A spin glass with unequal bonds on the square-octagon lattice, repeating every 16 sites

The infinite square-octagon lattice consists of the integer points (x, y) with exactly one coordinate divisible by 3, with metric R² = x² + y². Spins σ = ±1 have H = −Σ J σσ′, with bonds on the pairs at R² = 1 and those at 2. The couplings have periods (6,0) and (0,6). A cell's sites are a (1,0), b (2,0), c (4,0), d (5,0), e (0,1), f (3,1), g (0,2), h (3,2), i (1,3), j (2,3), k (4,3), l (5,3), m (0,4), n (3,4), o (0,5), p (3,5). Two letters name a bond, which may cross into the next cell. Unless listed, J = 1.

Sample 1: J = −1 on cf, ij, np; J = −2 on bp, lm, mo; J = 2 on do, im, jn; J = −3 on ab, ae; J = 3 on bf, fh, kl, kn.
Sample 2: J = −1 on gi, kn; J = −2 on bp; J = 2 on ab, bf, hj; J = 3 on ao, cf, do, eg, gl.
Sample 3: J = −1 on ae, ao, eg, gl; J = −2 on ab; J = 2 on bf, gi, kn; J = −3 on mo; J = 3 on cd, de, ij.
Sample 4: J = −1 on ao, cp, do, gi, jn; J = −2 on kn; J = 2 on hj, im; J = −3 on de, hk, lm; J = 3 on ab, cf, ij.

Bound each sample's ground-state energy per cell, E₀, over all configurations of the infinite lattice.

Per cell, E = −S + 2W, where S is the sum of the strengths |J|, and W is that sum over the broken (positive) terms. A loop with a negative product of J is frustrated: it must break a bond. If such loops are weighted so that those through each term add to at most its strength, their total weight is at most W. Those tried here repeat no letter, and loops must close in the infinite lattice.

Sample 1 has S = 42. Its shortest candidates have 4 terms (aedo, giml), and the best weights give W ≥ 2. Breaking ao, gi in every cell would pay for these, but gives cdomlknp no break. Allowing up to 8 terms (6 candidates) gives 3.
The certificate puts weight 1 on aedo, giml, cdomlknp. So E₀ ≥ −42 + 2·3 = −36.
Setting σ = +1 only on a, c, i, m, p breaks ao, cd, gi, so W = 3 and E₀ = −36. The shortest loops proved 67% of W. A ground state can break terms with spare strength only at zero density, and here these are ab, ae, bf, bp, cf, eg, fh, hj, hk, ij, im, jn, kl, kn, mo.

Sample 2 has S = 38. Its shortest candidates have 4 terms (bfcp, giml, hjnk), and the best weights give W ≥ 3.
The certificate puts weight 1 on bfcp, giml, hjnk. So E₀ ≥ −38 + 2·3 = −32.
Setting σ = +1 only on n, p breaks cp, gi, jn, so W = 3 and E₀ = −32. Strength is spare on ab, ae, ao, bf, bp, cd, cf, de, do, eg, fh, gl, hj, ij, kl, mo, np.

Sample 3 has S = 36. Its shortest candidate has 4 terms (giml), and the best weights give W ≥ 1. Breaking gl in every cell would pay for it, but gives abpnjimo no break. Allowing up to 8, 16 terms (4, 37 candidates) gives 5/2, 5/2.
The certificate puts weight 1 on abfhjige; 1/2 on giml, abpnjimo, cdomlknp. So E₀ ≥ −36 + 2·(5/2) = −31.
Setting σ = +1 only on a, l, m breaks eg, im, kl, so W = 3 and E₀ ≤ −30. The bounds differ by 17% of the cost 2W, because kl, of strength 1, carries only weight 1/2. Other loops, and larger cells of spins (except copies of one cell with alternating signs), were not tried.

Sample 4 has S = 39. Its shortest candidates have 4 terms (aedo, bfcp, hjnk), and the best weights give W ≥ 3.
The certificate puts weight 1 on aedo, bfcp, hjnk. So E₀ ≥ −39 + 2·3 = −33.
Setting σ = −1 only on a, b, e, g, k, l, and reversing all spins with each step of (0,6), breaks ao, bf, jn, so W = 3 and E₀ = −33. Strength is spare on ab, cd, cf, de, eg, fh, gi, gl, hj, hk, ij, im, kl, kn, lm, mo, np.

All this took 0.1 s.